Confining the equilibrium size of ²Σu⁺ in three electrons on two charges 3/2

Three electrons move in the continuum around fixed point charges: X(1) and X(2) are a distance R apart. In atomic units Ĥ = h₁ + h₂ + h₃ + 1/r₁₂ + 1/r₁₃ + 1/r₂₃ + C/R, with h = −∇²/2 − (3/2)/r_X(1) − (3/2)/r_X(2). Here C/R is the centres' exact repulsion, so C is 2.25. The point group is D∞h, of whose rotations about the z axis only multiples of 45° are used to sort the states. E(R) is the lowest level in ²Σu⁺ (transforming like z). Where is its minimum?

Bounds are rounded outwards (lower ones down, upper ones up), and each chord's constant term comes from its rounded slope. Gaps and the percentage come from the printed numbers, and the gaps are rounded up.

At each size, h is replaced by certified lower bounds on its levels, and 1/r₁₂ by the smaller (Q r₁₂ Q)⁻¹ on a set Q of orbital pairs. That is Bazley's lower bound on E, and it also gives a ρ below the next level. A normalized ψ of K correlated Gaussians gives the upper bound λ, with residual r = (Ĥ − λ)ψ. For a shift c that makes Ĥ + c positive, (Ĥ − E)(Ĥ − ρ)/(Ĥ + c) ≥ 0. This weighted form of Temple's inequality puts E within the gap μ(ρ + c)/(ρ − λ) of λ, for a certified μ ≥ ⟨r|(Ĥ + c)⁻¹|r⟩, rounded up far enough to cover the rounding of λ. An uncertified scan with a small basis locates the well and guides the choice of sizes. At R = 2.18, where ρ = −2.514 and c = 9.268:

K | λ | weighted gap
16 | −2.731 | 0.0166·6.754/0.217 ≤ 0.517
32 | −2.737 | 0.00465·6.754/0.223 ≤ 0.141
64 | −2.7392 | 0.00108·6.754/0.2252 ≤ 0.0324
128 | −2.73966 | 0.000209·6.754/0.22566 ≤ 0.00626
256 | −2.73973 | 3.87×10⁻⁵·6.754/0.22573 ≤ 0.00116

The well's lowest upper bound is U = −2.73973, at R = 2.18. Other sizes, each with its own c, can do with fewer Gaussians where they lie well above that:

R | Bazley | ρ | K | λ | weighted gap | best lower bound L | seconds
0.4 | −0.7795 | −0.780 | 16 | −0.601 | no bound | −0.7795 | 9.4
0.9 | −2.5596 | −2.560 | 64 | −2.458 | no bound | −2.5596 | 14
1.25 | −2.7085 | −2.649 | 64 | −2.644 | no bound | −2.7085 | 17
1.4 | −2.7430 | −2.635 | 256 | −2.6813 | 6.81×10⁻⁵·7.558/0.0463 ≤ 0.0112 | −2.6925 | 170
1.58 | −2.7709 | −2.605 | 256 | −2.70995 | 6.28×10⁻⁵·7.171/0.10495 ≤ 0.00430 | −2.71425 | 160
1.8 | −2.7876 | −2.559 | 256 | −2.72982 | 5.05×10⁻⁵·7.091/0.17082 ≤ 0.00210 | −2.73192 | 160
1.93 | −2.7927 | −2.535 | 256 | −2.73597 | 4.37×10⁻⁵·6.9/0.20097 ≤ 0.00151 | −2.73748 | 180
2 | −2.7938 | −2.521 | 256 | −2.73795 | 5.83×10⁻⁵·6.954/0.21695 ≤ 0.00187 | −2.73982 | 120
2.18 | −2.7950 | −2.514 | 256 | −2.73973 | 3.87×10⁻⁵·6.754/0.22573 ≤ 0.00116 | −2.74089 | 160
2.37 | −2.7914 | −2.484 | 256 | −2.737737 | 3.53×10⁻⁵·6.867/0.253737 ≤ 0.000956 | −2.738693 | 170
2.49 | −2.7882 | −2.468 | 256 | −2.735057 | 3.30×10⁻⁵·6.929/0.267057 ≤ 0.000857 | −2.735914 | 170
2.73 | −2.7798 | −2.442 | 256 | −2.727629 | 2.90×10⁻⁵·7.034/0.285629 ≤ 0.000715 | −2.728344 | 180
3.2 | −2.7533 | −2.435 | 128 | −2.70962 | 0.000128·6.862/0.27462 ≤ 0.00320 | −2.71282 | 49
4 | −2.7231 | −2.423 | 128 | −2.68067 | 8.90×10⁻⁵·7.015/0.25767 ≤ 0.00243 | −2.68310 | 50
5.3 | −2.6935 | −2.505 | 128 | −2.64946 | 5.93×10⁻⁵·7.071/0.14446 ≤ 0.00291 | −2.65237 | 44
7.5 | −2.6729 | −2.434 | 64 | −2.62592 | 0.000244·7.266/0.19192 ≤ 0.00924 | −2.63516 | 17
10.5 | −2.6590 | −2.436 | 64 | −2.61427 | 0.000220·7.35/0.17827 ≤ 0.00908 | −2.62335 | 16

Scaling lengths by R turns R²Ĥ into a kinetic energy plus R times a fixed potential, so R²E is concave and lies above its chords. Between sizes a and b, R²(E − U) is therefore at least its own chord less |U|(R − a)(b − R). Give each size with L > U the reach w = R√((L − U)/|U|), rounded down. By Cauchy–Schwarz, E stays above U between two sizes whose reaches add up to more than the step between them:

R | L − U | w | w + next w, against the step
0.4 | 1.96023 | 0.338 | 0.568 > 0.5
0.9 | 0.18013 | 0.23 | 0.363 > 0.35
1.25 | 0.03123 | 0.133 | 0.316 > 0.15
1.4 | 0.04723 | 0.183 | 0.335 > 0.18
1.58 | 0.02548 | 0.152 | 0.2481 > 0.22
1.8 | 0.00781 | 0.0961 | 0.1514 > 0.13
1.93 | 0.00225 | 0.0553 | —
2 | −0.00009 | no reach | —
2.18 | −0.00116 | no reach | —
2.37 | 0.001037 | 0.0461 | 0.139 > 0.12
2.49 | 0.003816 | 0.0929 | 0.2679 > 0.24
2.73 | 0.011386 | 0.175 | 0.492 > 0.47
3.2 | 0.02691 | 0.317 | 0.892 > 0.8
4 | 0.05663 | 0.575 | 1.521 > 1.3
5.3 | 0.08736 | 0.946 | 2.406 > 2.2
7.5 | 0.10457 | 1.46 | 3.62 > 3
10.5 | 0.11638 | 2.16 | —

For small R, uniting the centres and dropping the electrons' repulsion (each at least a 1s level, charge 3) gives E ≥ −13.5 + 2.25/R, which is at least −2.25 up to R = 0.2. Its reach there is 0.0845, and 0.4225 > 0.2 joins it to R = 0.4. Over R ≤ 10.5, then, E is lowest between R = 1.93 and 2.37 (±10%), which proves a local minimum. The chords there, rounded down to R²E ≥ 10.82475 − 10.89202R, 12.00212 − 11.48070R and 14.01951 − 12.40611R, keep E above −2.7400, −2.7455 and −2.7446, so that minimum is in [−2.7455, −2.73973]. Reaching R = 10.5 from there costs at least 0.11638. Bazley's bounds alone first exceed U at R = 1.25 and 4, going outwards.